A moment bootstrap for the spinless t–V model on the cubic lattice of linked octahedra at n = 1/2

Spinless fermions move on an infinite three-dimensional lattice with sites A, B, C, D, E and F in each cell. Each cell's bonds, with the far end's cell offset in brackets, are of two types:
  α: A–B, A–C, A–E, A–F, B–C, B–D, B–F, C–D, C–E, D–E, D–F, E–F
  β: A–D(1,0,0), B–E(0,1,0), C–F(0,0,1)
Each site has five bonds.

  H = Σ_bonds [−t T_ij + V q_i q_j],

with T_ij = c†_i c_j + h.c. and q_i = n_i − ½. Here t = 1 and V = 1. There are n = 1/2 fermions per site, or 3 per cell, and e is the ground-state energy per site. Which families of operators raise the lower bound on e most?

Bounds on e are rounded outwards (lower ones down, upper ones up), and a tiny safety margin can shift even round values. Gaps and percentages come from the rounded bounds.

For any operators O_a, the matrix ⟨O_a† O_b⟩ is positive semidefinite. The expectation values (moments) of a ground state averaged over the symmetries of H obey this. So the least energy of all symmetric moments that do, and that have the given density, is a lower bound, which a sum of squares certifies. Sites are named by position, so B100 is site B of cell (1,0,0). The equation of motion
  [c(A000), H] = −[c(B000) + c(C000) + c(E000) + c(F000) + c(D100)] + [q(B000) + q(C000) + q(E000) + q(F000) + q(D100)] c(A000)
suggests which O to try.

Positive density matrices on single bonds, kept throughout, give e ≥ −3.1251. At that optimum the amplitudes g = ⟨c†_i c_j⟩ around a site have Σg² = 5 × 0.500² ≈ 1.250, above Pauli's limit ⟨n⟩(1 − ⟨n⟩) = 0.500 × 0.500 ≈ 0.250. Operators are taken from windows: those of radius 0 to 3, counted in bonds, around the sites A000 B000 C000 hold 3, 9, 24 and 51 sites. Taking as O every c_i and c†_i in the largest window gives −1.5315. With windows of radius 0, 1, 2 and 3 this bound is −2.1251, −1.6074, −1.5548 and −1.5315.

Upper bounds come from trial states. Uncorrelated sites, filled at random, have energy 0. A Hartree–Fock state with about equal densities on all sites gives e ≤ −0.9671. Separate rods holding 13/15 of the bonds, in matrix-product states of bond dimension 20, give e ≤ −0.8318. A gap is the distance from a lower bound to −0.9671, relative to the energy 0.9671 gained over the uncorrelated sites.

Each round now tries every remaining family and keeps the best. One-site operators fill the window of radius 3, and the others that of radius 2, which has 42 bonds. Here a pair i, j is a bond; a triple i, j, k is any three connected sites; l is two bonds from i. Adjoints are included. The 7-site ρ is the density matrix of the sites A000 B000 C000 D000 E000 F000 F001. A ground state also has ⟨[H, O]⟩ = 0, which is tried for number-conserving O of low degree whose equation needs no new moments. Each entry is the rise of the rounded lower bound, in percent of the distance 0.5644 from −1.5315 to the upper bound, and 0 stands for anything under 0.05.
family | new moments at first | round 1 | round 2 | round 3
{n_i, c†_i c_j} | 194 | 67.6 | 1.1 | 0
c_i c_j | 45 | 46.6 | 0 | 0
q_i c_j | 284 | 84.6 | kept | kept
q_i q_j | 46 | 59.1 | 0 | 0
c_i c_j c_k | 194 | 59.1 | 0 | 0
c_i c_l | 53 | 0 | 0 | 0
q_i c_l | 351 | 39.1 | 3.4 | kept
7-site ρ | 237 | 79.2 | 2.3 | 0.2
⟨[H, O]⟩ = 0 | 0 | no equations | 0 | 0
Most of what 7-site ρ offered in round 1 is also supplied by q_i c_j. Most of what {n_i, c†_i c_j} offered in round 1 is also supplied by q_i c_j.

In the ladder each row adds to those above it. The last columns are some uncertified means at one optimum. Sums and limits use their unrounded values.
added | moments | largest matrix | seconds for this solve alone | lower bound | gap | T_ij on α | q_i q_j on α | T_ij on β | q_i q_j on β | Σg² | Pauli's limit
bonds only | 5 | 2 | <0.1 | −3.1251 | 223% | 1.000 | −0.250 | 1.000 | −0.250 | 1.250 | 0.250
c_i | 45 | 51 | <0.1 | −1.5315 | 58% | 0.302 | −0.250 | 0.604 | −0.250 | 0.183 | 0.250
q_i c_j | 329 | 135 | 0.9 | −1.0539 | 9.0% | 0.291 | −0.059 | 0.570 | −0.136 | 0.166 | 0.250
q_i c_l | 954 | 225 | 8 | −1.0345 | 7.0% | 0.288 | −0.047 | 0.600 | −0.130 | 0.173 | 0.250
7-site ρ | 1134 | 225 | 10 | −1.0334 | 6.9% | 0.288 | −0.046 | 0.603 | −0.129 | 0.174 | 0.250
all the others at once | 1728 | 225 | 13 | −1.0324 | 6.8% | 0.289 | −0.045 | 0.603 | −0.126 | 0.175 | 0.250

From the bound −1.0334 after round 3, leaving out c_i costs 0.0646; q_i c_j costs 0.0332; q_i c_l costs 0.0076; 7-site ρ costs 0.0011.

The gap 0.0653 of the best bound splits among the terms of H by the difference of their uncertified means:
term | coefficient per site | mean in the bound | in the best trial state | part of the gap
T_ij on α bonds | −2 | 0.2892 | 0.2867 | 0.005
q_i q_j on α bonds | 2 | −0.0447 | −0.0206 | 0.048
T_ij on β bonds | −0.5 | 0.6031 | 0.6116 | −0.004
q_i q_j on β bonds | 0.5 | −0.1264 | −0.0935 | 0.016

Result: −1.0324 ≤ e ≤ −0.9671, a gap of 6.8%.